Three electrons in a double well, in one dimension

Three electrons (ħ = m = 1) move in the continuum on the whole line, in the potential v(x) = −7 exp(−(x + 1.25)²) − 6 exp(−(x − 1.25)²). They have the softened Coulomb repulsion w(r) = 2/√(r² + 0.0625). E is the lowest doublet.

Bounds, including those on v and orbital energies, are rounded outwards (lower ones down, upper ones up). Gaps come from the printed numbers.

Cutting the line at ±6 with Neumann conditions can only lower E, and v ≥ −0.001 outside. With one, two or three electrons out there, their repulsion dropped and the rest bounded as below, the energy is at least −9.047 − 0.001 = −9.048, −5.377 − 2 × 0.001 = −5.379 or −3 × 0.001 = −0.003. So a lower bound for |x| < 6 holds on the whole line, up to −9.048.

Inside the cuts, orbitals 1 to 5 have energies of at least −5.377, −4.530, −2.726, −1.817, −0.558. Dropping w gives E ≥ −2 × 5.377 − 4.530 = −15.284.

A preliminary trial state gives E ≤ −9.6. Bazley's inequality w ≥ P[P(w + c)⁻¹P]⁻¹P − c holds for any projection P and shift c > 0. If P keeps the orbital products with energy under the cutoff −9.6 + 3c, all others stay at or above −9.6, and a finite matrix gives the bound. Projected singly, the pairs in the orbitals (1,1,2), even or odd under exchange, would trade means for harmonic means:
pair | number | ⟨w⟩ | 1/⟨1/(w + 0.5)⟩ − 0.5
(1,1) even | 1 | 4.511 | 3.582
(1,2) odd | 1.5 | 0.941 − 0.048 ≈ 0.893 | 0.842
(1,2) even | 0.5 | 0.941 + 0.048 ≈ 0.989 | 0.865
First order is about −15.284 + 4.511 + 1.5 × 0.893 + 0.5 × 0.989 ≈ −8.939. The cutoff −8.1 keeps 45 doublets and gives −9.786. The best trial state's main configurations in the first eight orbitals have these uncertified weights.
orbitals | energy | in that matrix's lowest state | in the best trial state
(1,1,2) | −2 × 5.377 − 4.530 = −15.284 | 0.8833 | 0.8301
(1,2,5) | −5.377 − 4.530 − 0.558 = −10.465 | 0.0265 | 0.0420
(2,3,3) | −4.530 − 2 × 2.726 = −9.982 | 0.0213 | 0.0309
(1,2,4) | −5.377 − 4.530 − 1.817 = −11.724 | 0.0221 | 0.0299
(1,1,3) | −2 × 5.377 − 2.726 = −13.480 | 0.0137 | 0.0133
(1,1,4) | −2 × 5.377 − 1.817 = −12.571 | 0.0115 | 0.0116
(2,3,4) | −4.530 − 2.726 − 1.817 = −9.073 | 0.0058 | 0.0090
all others | – | 0.0158 | 0.0332

Rayleigh–Ritz with walls at ±6 gives upper bounds, and gaps are relative to w's effect, 5.64.
c | cutoff | Neumann states | lower | upper | gap | time
0.5 | −8.1 | 45 | −9.79 | −9.56 | 4.1% | 30 ms
1.5 | −5.1 | 133 | −9.72 | −9.61 | 2.0% | 40 ms
3 | −0.6 | 439 | −9.681 | −9.635 | 0.82% | 0.11 s
5 | 5.4 | 1179 | −9.664 | −9.643 | 0.37% | 0.63 s
So −9.664 ≤ E ≤ −9.643. Removing electrons in turn (the least spin is lowest, by Lieb–Mattis) leaves two electrons in [−9.04693, −9.04692], costing 0.59607 to 0.61708, then one electron in [−5.37625, −5.37624], costing 3.67067 to 3.67069.

Other repulsions give:
w | E
0.2/√(r² + 0.0625) | [−14.6555, −14.6536]
0.5/√(r² + 0.0625) | [−13.7436, −13.7358]
1/√(r² + 0.0625) | [−12.313, −12.268]
3/√(r² + 0.0625) | [−8.64, −7.40]